The lowest energy per electron in the attractive Hubbard model on the honeycomb lattice

Spin-½ electrons move on an infinite two-dimensional lattice with sites A and B in each cell. Each cell's bonds, with the far end's cell offset in brackets, are A–B, B–A(1,0), B–A(0,1). Each site has three bonds.

  H = −Σ_bonds t T_ij + Σ_sites U d_i,

with T_ij = Σ_σ (c†_iσ c_jσ + h.c.), n_i = n_i↑ + n_i↓ and d_i = n_i↑ n_i↓. Here t = 1 and U = −4. What is the least x = x_c for which H + xN ≥ 0 at every electron number N? Then −x_c is the infimum of the energy per electron.

Bounds are rounded outwards (lower ones down, upper ones up), and Lanczos's values of Δ up. Percentages come from the printed bounds.

A lower bound on x_c. A pair of energy Δ shows that x_c ≥ −Δ/2. At wave vector k the one-electron levels solve ε² − 3 − 2 cos k₁ − 2 cos k₂ − 2 cos(k₁ − k₂) = 0. Apply c†_A↑ c†_A↓ + c†_B↑ c†_B↓, summed over the cells R with phase exp(ik·R) at k = (0, 0), to the empty lattice. Lanczos's recursion from this state has the diagonal elements −4, 0, 0, 0, 0 and squared couplings 12, 8, 12, 20/3. Two vectors give Δ = −2 − √(4 + 12) ≤ −6.0000, and further ones −6.3548, −6.5056 and −6.5447.
A larger basis has every configuration, up to translation, that H reaches in a few steps from a pair within one site. With 128 of them, the lowest Δ is about −6.572 at k = (0, 0), −6.279 at (0, π/2), −5.756 at (0, π), −6.187 at (π/3, −π/3), −5.387 at (2π/3, −2π/3), −6.077 at (2π/3, 2π/3) and −5.786 at (π, π/2). At k = (0, 0) the proved bounds are:
steps | configurations | x_c is at least
1 | 8 | 3.0000
2 | 20 | 3.1774
3 | 38 | 3.2528
4 | 62 | 3.2737
6 | 128 | 3.2859
9 | 272 | 3.2879
12 | 470 | 3.2880
One electron at k = (0, 0) has energy at most −3.0000, so x_c ≥ 3, which is no better.

An upper bound. Spread the terms of one cell of H + xN over equivalent places in a cluster operator h. The whole is then a positive sum of symmetric copies of h, so if the empty state is lowest in each, it is an exact ground state. The table has the least x for which this was proved, with each type of term's total shared equally and with the shares optimized. All sites are equivalent. Sites are named by position, so B10 is site B of cell (1,0).
row | sites | bonds | equal weights | optimized | excess over 3.288 | seconds
(a) | A00 B00 | 1 | 4.163 | 4.163 | 27% | <0.1
(b) | A00 B00 A01 | 2 | 4.148 | 3.887 | 18% | <0.1
(c) | A00 B00 A01 A10 | 3 | 4.341 | 3.733 | 14% | <0.1
(d) | A01 B01 A10 B10 A11 | 4 | 4.028 | 3.691 | 12% | 0.1
(e) | A00 B00 A01 B01 A10 | 4 | 4.263 | 3.653 | 11% | 0.1
(f) | B00 A01 B01 A10 B10 A11 | 6 | 3.653 | 3.653 | 11% | 0.1
(g) | A01 B01 A02 B10 A11 B11 | 5 | 4.336 | 3.592 | 9.2% | 0.1
(h) | A00 B00 A01 B01 A10 B10 A11 | 7 | 3.790 | 3.579 | 8.9% | 0.8
(i) | A01 B01 A02 B02 B10 A11 B11 | 6 | 4.292 | 3.554 | 8.1% | 0.8
(j) | A01 B01 A02 A10 B10 A11 B11 A20 | 7 | 4.318 | 3.523 | 7.1% | 3

Row (a), with sites numbered from 1 as listed, has bonds 12. At x = 4.17, take
  h = −3 T_12 − 8(d_1 + d_2)/2 + 8.34(n_1 + n_2)/2.
With 1, 2, … electrons the lowest levels are all positive: about 1.17, 0.02, 5.51, 8.68. So x_c ≤ 4.17. The table's 4.163 has a separate certificate, not shown, with less rounded coefficients.

Row (b) has bonds 12 23. At x = 3.89, take
  h = −3(T_12 + T_23)/2 − 2.228(d_1 + d_3)/2 − 5.772 d_2 + 3.005(n_1 + n_3)/2 + 4.775 n_2.
The levels are all positive: about 0.46, 0.005, 1.19, 1.74, 5.63, 7.56. So x_c ≤ 3.89. The table's 3.887 has a separate certificate.

Row (e) has bonds 12 23 25 34. At x = 3.66, take
  h = −1.607(T_12 + T_25)/2 − 1.118 T_23 − 0.275 T_34 − 1.537(d_1 + d_5)/2 − 4.75 d_2 − 1.896 d_3 + 0.183 d_4 + 1.651(n_1 + n_5)/2 + 3.875 n_2 + 1.727 n_3 + 0.067 n_4.
The levels are all positive: about 0.003, 0.006, 0.08, 0.28, 0.88, 1.07, 1.93, 2.32, 5.43, 6.64. So x_c ≤ 3.66. The table's 3.653 has a separate certificate.

Row (g) has bonds 12 23 25 45 56. At x = 3.6, take
  h = −1.884(T_12 + T_23 + T_45 + T_56)/4 − 1.116 T_25 − 1.419(d_1 + d_3 + d_4 + d_6)/4 − 6.581(d_2 + d_5)/2 + 1.707(n_1 + n_3 + n_4 + n_6)/4 + 5.493(n_2 + n_5)/2.
The levels are all positive: about 0.13, 0.006, 0.23, 0.29, 0.62, 0.71, 1.04, 1.15, 2.27, 2.76, 5.37, 6.40. So x_c ≤ 3.6. The table's 3.592 has a separate certificate.

Row (j) is best, and equal weights reach only 3.653. Result: 3.288 ≤ x_c ≤ 3.523. So no larger complex can lie more than 0.235 per electron below the best of the trial states. The upper bound comes from row (j), by a separate certificate that is not shown.